Three proposed lower bounds for 4 electrons (3 up, 1 down) in a 3D trap

In the 3D continuum and in oscillator units, 4 electrons (3 up, 1 down) have H = Σ (pᵢ² + rᵢ²)/2 + Σ 3/(4rᵢⱼ), with six pairs. E is the lowest energy.
Test these claims.
(a) The ground state without repulsion, at 8, has a mean rᵢⱼ² of 13/3. By Jensen's inequality E ≥ 8 + 4.5/√(13/3).
(b) Add a neutralizing ball of radius 2.3. The field's energy is positive, so Σ 1/rᵢⱼ ≥ 0.9·4²/2.3 − Σ rᵢⱼ²/(2·2.3³), and E ≥ 3/2 + (13/2)·√(1 − 3/2.3³) + 10.8/2.3.
(c) Use 1/r ≥ 3/(2·2.3) − r²/(2·2.3³) and Σ rᵢⱼ² ≤ 4Σ rᵢ², then fill the softened oscillator: E ≥ 8·√(1 − 3/2.3³) + 6.75/2.3.

Final and intermediate bounds are rounded outwards (lower ones down, upper ones up) unless marked otherwise, with their coefficients rounded in the safe direction. Gaps come from the printed bounds.

1. A determinant. Fill the unit oscillator's orbitals, labelled by Cartesian quanta: (0,0,0) (1,0,0) (0,1,0) for spin up; (0,0,0) for spin down. The pair distribution follows from the form factors ⟨a|e^(ik·r)|b⟩, quoted without e^(−x/2), where x = k²/2. Each mode contributes the Laguerre polynomial Lₙ(y) on the diagonal, and the squared modulus (m!/n!)y^(n−m)[Lₘ^(n−m)(y)]² between m < n quanta, with y half the square of that component of k. The squared form factors between different orbitals average to x/3 for (0,0,0)(1,0,0), (0,0,0)(0,1,0); x²/15 for (1,0,0)(0,1,0).
Averaged over directions, the square of the diagonal form factors' sum is 16 − 16x/3 + 8x²/15.
Exchange removes the sum of all squared moduli, 3 + 8x²/15 (spin up) and 1 (spin down).
Halving the rest, Σ⟨e^(ik·rᵢⱼ)⟩ = (6 − 8x/3)e^(−x). By Fourier transformation, xʲe^(−x) adds to ⟨rˢ⟩ the Gaussian's value times (−s/2)(1 − s/2)…(j − 1 − s/2).
In Σ⟨1/rᵢⱼ⟩ the powers of x count as 1, 1/2 times √(2/π), which gives (6 − 4/3)·√(2/π) ≤ 3.7235.
No particle can lose a quantum, so the centre of mass is in its ground state, and the relative motion has the oscillator energy 2 + 9/2 = 13/2, half of it kinetic.

2. The upper bound. Stretching only the relative coordinates by t gives ⟨H⟩ ≤ 3/2 + 13/(4t²) + 13t²/4 + 2.7927/t. At t = 1.1, E ≤ 10.658.

3. A bound that holds. 1/r is convex in r², so 1/r ≥ 3/(2d) − r²/(2d³) for any d > 0, which leaves a solvable oscillator. The sum of rᵢⱼ² is the particle number times the sum of squared distances from the centre of mass, so only the relative modes soften, to a frequency Ω. Here Ω² = 1 − 3/d³ and the constant is 6.75/d. Filling shells, the relative modes give at least (13/2)Ω. At and near the optimized d:
d = 2: Ω = √(1 − 3/2³) ≥ 0.7905 and E ≥ 3/2 + (13/2)·0.7905 + 6.75/2 ≥ 10.013
d = 2.2: Ω = √(1 − 3/2.2³) ≥ 0.8475 and E ≥ 3/2 + (13/2)·0.8475 + 6.75/2.2 ≥ 10.076
d = 2.8: Ω = √(1 − 3/2.8³) ≥ 0.9291 and E ≥ 3/2 + (13/2)·0.9291 + 6.75/2.8 ≥ 9.949

4. The claims.
(a) comes to about 10.162, which the bounds here don't decide. The argument fails. Jensen's inequality needs the mean rᵢⱼ² of the interacting state, which is free to expand.
(b) comes to 11.837 (rounded down), and is false: the trial state lies at least 1.179 below it. The field's energy includes each electron's own, which has to be made finite by smearing and then subtracted. With balls, that takes off at least 0.9·4^(4/3)/2.3.
(c) comes to 9.878 (rounded down), and is sound. It softens the centre of mass too, which step 3 avoids.

Result: 10.076 ≤ E ≤ 10.658. Relative to the trial energy's rise above the free level, 10.658 − 8 = 2.658, the gaps are 21.9% (tangent) and 29.3% (claim (c)).